Energy bounds for the spin-1 Heisenberg chain with bronze-mean bonds

An infinite chain has spins Sₙ of length 1 (ħ = 1). A bond of type A adds 0.5 Sₙ·Sₙ₊₁ to H, and one of type B adds Sₙ·Sₙ₊₁. The letters are those of the infinite word that A → AAAB, B → A generates. Bound the ground-state energy per site, e.

Bounds are rounded outwards (lower ones down, upper ones up). Gaps come from the printed bounds.

The word begins AAABAAABAAABAAAABAAABAAA. The letter counts transform by [[3, 1], [1, 0]], with leading eigenvalue (3 + √13)/2, so A and B have frequencies (1 + √13)/6 and (5 − √13)/6. Counting longer words in the substituted ones gives theirs likewise. Share each term equally among the windows of three spins that hold it. H is the sum of the windows' operators, so e is at least the mean of their lowest levels.

bonds | frequency | operator | lowest level
AA | (−2 + √13)/3 | 0.25 S₁·S₂ + 0.25 S₂·S₃ | −0.75
AB | (5 − √13)/6 | 0.25 S₁·S₂ + 0.5 S₂·S₃ | −(2 + √7)/4 ≈ −1.1614
BA | (5 − √13)/6 | 0.5 S₁·S₂ + 0.25 S₂·S₃ | −(2 + √7)/4 ≈ −1.1614

So e ≥ −0.9413.

On four spins equal shares give −0.9673. Shares may depend on the word, if they still add up along the chain. These optimized and rounded ones do better:

bonds | frequency | operator | lowest level
AAA | (−3 + √13)/2 | 0.1 S₁·S₂ + 0.3 S₂·S₃ + 0.1 S₃·S₄ | −0.7585
AAB | (5 − √13)/6 | 0.1 S₁·S₂ + 0.3 S₂·S₃ + 0.3 S₃·S₄ | −1.0560
ABA | (5 − √13)/6 | 0.1 S₁·S₂ + 0.4 S₂·S₃ + 0.1 S₃·S₄ | −(2 + √7)/5 ≈ −0.9292
BAA | (5 − √13)/6 | 0.3 S₁·S₂ + 0.3 S₂·S₃ + 0.1 S₃·S₄ | −1.0560

So e ≥ −0.9365.

On five spins equal shares give −0.9142. These optimized and rounded ones do better:

bonds | frequency | operator | lowest level
AAAA | (−7 + 2√13)/3 | 0.05 S₁·S₂ + 0.2 S₂·S₃ + 0.2 S₃·S₄ + 0.05 S₄·S₅ | −0.7236
AAAB | (5 − √13)/6 | 0.05 S₁·S₂ + 0.1 S₂·S₃ + 0.05 S₃·S₄ + 0.05 S₄·S₅ | −0.3654
AABA | (5 − √13)/6 | 0.15 S₁·S₂ + 0.25 S₂·S₃ + 0.45 S₃·S₄ + 0.15 S₄·S₅ | −1.4565
ABAA | (5 − √13)/6 | 0.15 S₁·S₂ + 0.45 S₂·S₃ + 0.25 S₃·S₄ + 0.15 S₄·S₅ | −1.4565
BAAA | (5 − √13)/6 | 0.05 S₁·S₂ + 0.05 S₂·S₃ + 0.1 S₃·S₄ + 0.05 S₄·S₅ | −0.3654

So e ≥ −0.8978.

From above, cut the chain into blocks in symmetrized ground states, so that cut bonds average to zero. For example, open blocks have ground energies −1.000 for A, −2.000 for B, −2.323 for AAA, −3.229 for AAB and −3.000 for ABA. Optimized cuts give e ≤ −0.697 for blocks of up to 2 spins, −0.771 for 4, −0.801 for 6, −0.817 for 8 and −0.828 for 10. With up to six, the main blocks are AABAA (29% of the spins), BAAAB (29%) and AAAB (21%). After 6 substitutions A and B become blocks of 1549 and 469 spins that tile the chain with the frequencies of A and B. On them, matrix-product states of bond dimension 16 have energies of at most −1355.73 and −409.27, so the mean energy over the mean length gives e ≤ −0.875.

In the optimized lower bounds below, each window may pass to the next any operator on their common spins, which can beat the shares printed above. A gap is the distance to −0.875, as a fraction of |e| ≈ 0.875.

spins | words | equal shares | gap | optimized | gap | time
3 | 3 | −0.9413 | 7.6% | −0.9413 | 7.6% | 0.1 s
4 | 4 | −0.9673 | 11% | −0.935 | 6.9% | 0.3 s
5 | 5 | −0.9142 | 4.5% | −0.8971 | 2.5% | 0.7 s
6 | 6 | −0.924 | 5.6% | −0.896 | 2.4% | 4 s

Hence −0.896 ≤ e ≤ −0.875. The lower bound comes from the optimized windows of six spins in this table, by a separate certificate that is not printed.